Density-matrix bounds for the oxyallyl radical anion (C₃H₄O⁻) as the C2–O bond stretches, (5e, 5o)

The model geometry is planar C2v, with these bond lengths in Å: C1–C2, C2–C3 1.44; C2–O 1.26; C1–H1, C3–H4 1.09; C1–H2, C3–H3 1.09. Angles: C3–C2–C1 113°, H1–C1–C2 120°, H2–C1–C2 122°. Dihedral: C3–C2–C1–H1 180°. From there C2–O is set to r = 1.1, 1.26, 1.5, 1.8, 2.1, 2.5 and 3.1 Å, the pieces moving rigidly. At each point H is the Coulomb Hamiltonian of 5 electrons in the 5 natural orbitals of a ²A₂ CASSCF/6-31G solution, with 13 inner orbitals (7 a₁, 1 b₁, 5 b₂) kept full. This finite model is defined by its integrals in double precision, and its lower bounds say nothing about the continuum.

Orbitals at 1.26 Å (C2v labels; main atomic weights):
1 (a₁): σ(C2–O); O 2p 62%, C2 2p 26%
2 (b₁): mixed π; O 2p 81%, C2 2p 10%
3 (a₂): nonbonding π; C1/C3 2p 98%
4 (b₁): π*(C–C, C–O); C2 2p 45%, C1/C3 2p 18%, non-valence 21%
5 (a₁): σ*(C2–O); C2 2p 28%, O 2p 26%, C2 2s 22%, non-valence 11%

E(r) is H's lowest doublet eigenvalue, in millihartree (mEh) from −190.612 hartree. The correlation energy will mean its depth below Φ, the high-spin determinant of these orbitals with most weight in that state. How do the lower bounds hold up along this path, and what do they prove about its shape?

Energy bounds are rounded outwards (lower ones down, upper ones up). The gaps and percentages that follow come from the printed numbers, and are rounded up where marked ≤.

⟨H⟩ is linear in the one- and two-electron density matrices (the moments), so its minimum under conditions that every state obeys is a lower bound, here certified in interval arithmetic. The minimizing moments are called the optimum. With annihilators a, occupations n = a†a and their total N, ⟨B†B⟩ ≥ 0 for any linear combination B of monomials aa (D), a†a† (Q) or a†a (G). For aaa (T1) or a†aa (T2), the three-electron terms cancel in ⟨B†B + BB†⟩ ≥ 0. With S_z = S = 1/2, the sum rules are ⟨X(N↑ − 3)⟩ = ⟨X(N↓ − 2)⟩ = ⟨XS₊⟩ = 0 for X = 1 or a†a.

Full CI gives the trial state Ψ (²A₂), which is numerically exact, so the gaps below are the lower bounds' own slack.
r | natural occupations | weight of Φ | correlation energy | E ≤
1.1 Å | 1.99 1.97 1.00 0.03 0.01 | 0.98 | 50.4 | 5.912
1.26 Å | 1.98 1.96 1.00 0.04 0.02 | 0.97 | 59.6 | −59.330
1.5 Å | 1.96 1.96 1.00 0.04 0.04 | 0.96 | 70.5 | −40.549
1.8 Å | 1.97 1.91 1.00 0.09 0.03 | 0.94 | 76.0 | 19.600
2.1 Å | 1.98 1.83 1.00 0.17 0.02 | 0.91 | 84.3 | 67.987
2.5 Å | 1.98 1.70 1.00 0.31 0.01 | 0.84 | 109 | 111.086
3.1 Å | 1.99 1.40 1.00 0.60 0.01 | 0.69 | 172 | 142.64

Lower bounds, with each gap as a share of the correlation energy:
r | DQ | DQG | DQG+T1 | DQG+T1+T2
1.1 Å | −102.0 (214%) | 5.091 (1.6%) | 5.552 (0.71%) | 5.891 (0.042%)
1.26 Å | −198.7 (234%) | −60.623 (2.2%) | −59.968 (1.1%) | −59.460 (0.22%)
1.5 Å | −223.5 (260%) | −42.70 (3.1%) | −41.745 (1.7%) | −40.894 (0.49%)
1.8 Å | −184 (268%) | 16.42 (4.2%) | 18.412 (1.6%) | 19.473 (0.17%)
2.1 Å | −138 (244%) | 64.31 (4.4%) | 67.211 (0.92%) | 67.985 (≤ 0.0024%)
2.5 Å | −138 (229%) | 102.23 (8.1%) | 108.86 (2.0%) | 111.079 (0.0064%)
3.1 Å | −172 (183%) | 119.1 (14%) | 122.86 (12%) | 126.19 (9.6%)
mean seconds | 0.04 | 0.08 | 0.1 | 0.5

Next is the DQG optimum, uncertified. An eigenvalue is the least value of a condition's mean square over B with coefficients of norm 1 (– if above −10⁻⁵). At 3.1 Å another doublet is so close that the optimum may resemble a mixture of states.
r | DQG gap | largest difference from Ψ's occupations | T1 eigenvalue | T2 eigenvalue | gap closed by T1
1.1 Å | 0.821 | 0.0015 | −0.00075 | −0.0012 | 56%
1.26 Å | 1.293 | 0.0025 | −0.0015 | −0.0024 | 51%
1.5 Å | 2.151 | 0.0036 | −0.0036 | −0.0060 | 44%
1.8 Å | 3.18 | 0.0069 | −0.0061 | −0.0093 | 63%
2.1 Å | 3.677 | 0.033 | −0.026 | −0.036 | 79%
2.5 Å | 8.856 | 0.11 | −0.063 | −0.081 | 75%
3.1 Å | 23.54 | 0.56 | −0.064 | −0.064 | 16%

At 1.26 Å, Ψ has the leading weights |22100⟩ 0.970, |20120⟩ 0.011, |11111⟩ 0.010 (digits are occupations of that point's natural orbitals, in order). The DQG optimum violates T1, for example on orbitals 1 [σ(C2–O)], 2 [mixed π], 4 [π*(C–C, C–O)] and 5 [σ*(C2–O)]. Take B₁ = a₄↑a₂↓a₁↑ and B₂ = a₅↑a₁↓a₁↑ (braces are anticommutators).
rounded mean of | Ψ | DQG
{B₁†, B₁} = n₁↑n₂↓n₄↑ + (1−n₁↑)(1−n₂↓)(1−n₄↑) = 1 − n₁↑ − n₂↓ − n₄↑ + n₁↑n₂↓ + n₁↑n₄↑ + n₂↓n₄↑ | 0.0070 | 0.0069
{B₂†, B₂} = n₁↑n₁↓n₅↑ + (1−n₁↑)(1−n₁↓)(1−n₅↑) | 0.0003 | −0.0001
{B₁†, B₂} = [n₁↑ + (1−n₁↑)]a†₂↓a†₄↑a₅↑a₁↓ = a†₂↓a†₄↑a₅↑a₁↓ | 0.0013 | 0.0020
The last column's −0.0001 for B₂ is already impossible, and the cross term makes it worse. For B = B₁ − 3B₂, ⟨B†B + BB†⟩ = 0.0069 − 9×0.0001 − 6×0.0020 = −0.0060, against 0.0019 in Ψ. Alone, this 2×2 block gives E ≥ −60.590, closing 2.6% of the gap.

That optimum also violates T2, for example on orbitals 1 [σ(C2–O)], 2 [mixed π], 4 [π*(C–C, C–O)] and 5 [σ*(C2–O)]. Take B₁ = a†₂↓a₅↑a₂↑ and B₂ = a†₁↓a₄↑a₂↑.
rounded mean of | Ψ | DQG
{B₁†, B₁} = n₂↑(1−n₂↓)n₅↑ + (1−n₂↑)n₂↓(1−n₅↑) = n₂↓ − n₂↑n₂↓ + n₂↑n₅↑ − n₂↓n₅↑ | 0.0070 | 0.0069
{B₂†, B₂} = (1−n₁↓)n₂↑n₄↑ + n₁↓(1−n₂↑)(1−n₄↑) | 0.0003 | 0.0000
{B₁†, B₂} = −[n₂↑ + (1−n₂↑)]a†₁↓a†₅↑a₄↑a₂↓ = −a†₁↓a†₅↑a₄↑a₂↓ | −0.0013 | −0.0020
In the last column B₂ has a mean square of about zero, which by Cauchy–Schwarz leaves no room for such a cross term. For B = B₁ + 3B₂, ⟨B†B + BB†⟩ = 0.0069 + 9×0.0000 − 6×0.0020 = −0.0051, against 0.0019 in Ψ. Alone, this 2×2 block gives E ≥ −60.618, closing 0.4% of the gap.

At 3.1 Å, where the DQG gap is largest in mEh, Ψ has the leading weights |22100⟩ 0.689, |20120⟩ 0.290, |21110⟩ 0.013. The DQG optimum violates T1, for example on orbitals 2 [σ(C2–O)] and 4 [σ*(C2–O)]. For B = a₄↓a₄↑a₂↓, {B†, B} = n₂↓n₄↑n₄↓ + (1−n₂↓)(1−n₄↑)(1−n₄↓) = 1 − n₂↓ − n₄↑ − n₄↓ + n₂↓n₄↑ + n₂↓n₄↓ + n₄↑n₄↓ has the mean 0.001 in Ψ, but −0.054 in that optimum. Alone, this inequality gives E ≥ 119.8, closing 3.0% of the gap.

That optimum also violates T2, for example on orbitals 1 [O 2pπ], 2 [σ(C2–O)] and 4 [σ*(C2–O)]. For B = a†₁↑a₄↓a₂↓, {B†, B} = (1−n₁↑)n₂↓n₄↓ + n₁↑(1−n₂↓)(1−n₄↓) = n₁↑ − n₁↑n₂↓ − n₁↑n₄↓ + n₂↓n₄↓ has the mean 0.010 in Ψ, but −0.054 in that optimum. Alone, this inequality gives E ≥ 119.5, closing 1.7% of the gap.

One point's lower bound and another's upper bound enclose E(3.1 Å) − E(1.26 Å), which the trial energies put at 201.97.
conditions | at least | at most | width over that
DQG | 119.1 − (−59.330) = 178.43 | 142.64 − (−60.623) = 203.263 | 12%
DQG+T1 | 122.86 − (−59.330) = 182.19 | 142.64 − (−59.968) = 202.608 | 10%
DQG+T1+T2 | 126.19 − (−59.330) = 185.52 | 142.64 − (−59.460) = 202.1 | 8.2%
DQG proves that 1.26 Å is the lowest of these points in this orbital space, whereas DQ cannot rule out 1.1 Å, 1.5 Å, 1.8 Å, 2.1 Å, 2.5 Å or 3.1 Å.